Bottom of the lowest band, from local energies, in a hexagonal lattice with space group P6

A particle in the infinite continuum has H = −∇² + V, where

V = 0.5 C₁ + 0.5 C₂ + 0.2 C₃
C₁ = cos z
C₂ = [cos x + cos y + cos(x − y)] sin z
C₃ = cos(3x − y) + cos(2x − 3y) + cos(x + 2y)

The coordinates are the phases bᵢ·r of the cell's reciprocal basis, so ∇² = ∂x² + ∂x∂y + ∂y² + 1.5∂z², with energies in units of ħ²b₁²/2m. Reciprocal vectors G = (h, j, l) have integer entries, and |G|² = h² + hj + j² + 1.5l². Bound the least energy E₀, which is measured from V's mean.

Bounds are rounded outwards (lower ones down, upper ones up). Percentages come from the printed numbers.

Term by term V ≥ −(0.5×1 + 0.5×3 + 0.2×3) = −2.6, and subdividing the cell proves V ≥ v = −1.34. To improve on E₀ ≥ −1.34, write H = (∇ + ∇S)†·(∇ + ∇S) + ε, with S real and periodic. Here ε = V + ∇²S − |∇S|² is the local energy of exp(−S). The first term is nonnegative and annihilates exp(−S), so min ε ≤ E₀ ≤ max ε (Barta).

Build S from C₁, C₂ and C₃. Each symmetrized wave C below has −∇²C = tC, so its coefficient in ∇Cᵢ·∇Cⱼ is that in CᵢCⱼ times (tᵢ + tⱼ − t)/2.

wave | t | size at most
C₁ | 1.5 | 1
C₂ | 2.5 | 3
C₃ | 7 | 3
C₄ = cos x + cos y + cos(x − y) | 1 | 3
C₅ = cos(2x − y) + cos(x − 2y) + cos(x + y) | 3 | 3
C₆ = cos 2x + cos 2y + cos(2x − 2y) | 4 | 3
C₇ = [cos(2x − y) + cos(x − 2y) + cos(x + y)] sin z | 4.5 | 3
C₈ = [cos 2x + cos 2y + cos(2x − 2y)] sin z | 5.5 | 3
C₉ = cos 2z | 6 | 1
C₁₀ = [cos x + cos y + cos(x − y)] cos 2z | 7 | 3
C₁₁ = [cos x + cos y + cos(x − y)] sin 2z | 7 | 3
C₁₂ = [cos(3x − y) + cos(2x − 3y) + cos(x + 2y)] cos z | 8.5 | 3
C₁₃ = [cos(3x − 2y) + cos(2x + y) + cos(x − 3y)] sin z | 8.5 | 3
C₁₄ = [cos(2x − y) + cos(x − 2y) + cos(x + y)] cos 2z | 9 | 3
C₁₅ = [cos 2x + cos 2y + cos(2x − 2y)] cos 2z | 10 | 3
C₁₆ = [cos 3x + cos 3y + cos(3x − 3y)] sin z | 10.5 | 3
C₁₇ = [cos(4x − 2y) + cos(2x − 4y) + cos(2x + 2y)] sin z | 13.5 | 3
C₁₈ = [cos(4x − y) + cos(3x − 4y) + cos(x + 3y)] sin z | 14.5 | 3
C₁₉ = cos(5x − 4y) + cos(4x + y) + cos(x − 5y) | 21 | 3
C₂₀ = cos(6x − 2y) + cos(4x − 6y) + cos(2x + 4y) | 28 | 3

C₁² = 1/2 + (1/2) C₉, so |∇C₁|² = 3/4 − (3/4) C₉
C₁C₂ = (1/2) C₁₁, so ∇C₁·∇C₂ = −(3/4) C₁₁
C₁C₃ = C₁₂, so ∇C₁·∇C₃ = 0
C₂² = 3/4 + (1/2) C₄ + (1/2) C₅ + (1/4) C₆ − (3/4) C₉ − (1/2) C₁₀ − (1/2) C₁₄ − (1/4) C₁₅, so |∇C₂|² = 15/8 + C₄ + (1/2) C₅ + (1/8) C₆ + (3/8) C₉ + (1/2) C₁₀ + C₁₄ + (5/8) C₁₅
C₂C₃ = (1/2) C₇ + (1/2) C₈ + (1/2) C₁₃ + (1/2) C₁₆ + (1/2) C₁₇ + (1/2) C₁₈, so ∇C₂·∇C₃ = (5/4) C₇ + C₈ + (1/4) C₁₃ − (1/4) C₁₆ − C₁₇ − (5/4) C₁₈
C₃² = 3/2 + C₃ + C₁₉ + (1/2) C₂₀, so |∇C₃|² = 21/2 + (7/2) C₃ − (7/2) C₁₉ − (7/2) C₂₀

For S = s₁C₁ + s₂C₂ + s₃C₃, ε has mean −0.75 s₁² − 1.875 s₂² − 10.5 s₃², and its terms include C₁ times 0.5 − 1.5 s₁, C₂ times 0.5 − 2.5 s₂ and C₃ times 0.2 − 7 s₃ − 3.5 s₃².

The coefficients 1/3, 0.2 and 1/35 would make ∇²S cancel V. Tuned for a term-by-term estimate, S = 0.2 C₁ + 0.2 C₂ + 0.028 C₃ gives
ε = −0.113232 + 0.2 C₁ + 0.001256 C₃ − 0.04 C₄ − 0.02 C₅ − 0.005 C₆ − 0.014 C₇ − 0.0112 C₈ + 0.015 C₉ − 0.02 C₁₀ + 0.06 C₁₁ − 0.0028 C₁₃ − 0.04 C₁₄ − 0.025 C₁₅ + 0.0028 C₁₆ + 0.0112 C₁₇ + 0.014 C₁₈ + 0.002744 C₁₉ + 0.002744 C₂₀.
The waves add up to at most 1.0333 in size, so E₀ ≥ −1.147.

Tuned for the true minimum, S = 0.24 C₁ + 0.16 C₂ + 0.022 C₃ gives
ε = −0.096282 + 0.14 C₁ + 0.1 C₂ + 0.044306 C₃ − 0.0256 C₄ − 0.0128 C₅ − 0.0032 C₆ − 0.0088 C₇ − 0.00704 C₈ + 0.0336 C₉ − 0.0128 C₁₀ + 0.0576 C₁₁ − 0.00176 C₁₃ − 0.0256 C₁₄ − 0.016 C₁₅ + 0.00176 C₁₆ + 0.00704 C₁₇ + 0.0088 C₁₈ + 0.001694 C₁₉ + 0.001694 C₂₀.
At (0, 0, π), ε ≈ −0.348, and subdivision proves −0.388 ≤ ε ≤ 0.47 everywhere.

Since min ε is concave in S, it can be maximized numerically, and then proved by subdivision. The listed waves join S in order of their terms' sizes in the last ε above. The shortfall is measured from the upper end of −0.16137 ≤ E₀ ≤ −0.16136, which Ritz's method and a Schur complement give in 405 fully symmetric functions (the ground state is positive, so it has that symmetry).

waves in S | rounded coefficients of C₁, C₂, C₃ | E₀ ≥ | relative shortfall | time
C₁, C₂ and C₃ | 0.23, 0.16, 0.022 | −0.385 | 139% | 0.3 s
+ C₄, C₁₁ | 0.27, 0.19, 0.022 | −0.316 | 96% | 0.4 s
+ C₅, C₁₄, C₁₅ | 0.27, 0.19, 0.025 | −0.266 | 65% | 0.8 s
+ C₇, C₈, C₉, C₁₀, C₁₈ | 0.29, 0.20, 0.027 | −0.219 | 36% | 5.3 s
+ C₆, C₁₂, C₁₃, C₁₆, C₁₇, C₁₉, C₂₀ | 0.29, 0.19, 0.028 | −0.200 | 24% | 1.2 s
+ 20 more from the previous row's ε | 0.31, 0.20, 0.028 | −0.181 | 12% | 2.0 s

Second-order perturbation theory gives −0.5²×(1/2)/1.5 − 0.5²×(3/4)/2.5 − 0.2²×(3/2)/7 ≈ −0.1669, which is provably too low, by about 3.4% of |E₀|.

Scale V by λ, and compare the first row's bound and relative shortfall with those of the Schur complement on the 18 functions of least t, which lowers λV among the rest to a floor proved afresh for each λ. Barta's bounds use the unrounded coefficients.

λ | E₀ at most | floor of λV | rounded coefficients in S | Barta | Schur
0.25 | −0.01040456 | −0.335 | 0.079, 0.048, 0.0065 | −0.0326 (213%) | −0.01040475 (0.0018%)
1 | −0.16136 | −1.34 | 0.23, 0.16, 0.022 | −0.385 (139%) | −0.16153 (0.11%)
4 | −2.120 | −5.36 | 0.51, 0.40, 0.074 | −2.87 (35%) | −2.181 (2.9%)
16 | −14.4 | −21.5 | 1.0, 0.89, 0.22 | −15.6 (8.3%) | −17.8 (24%)

Barta's bound is the higher only at λ = 16.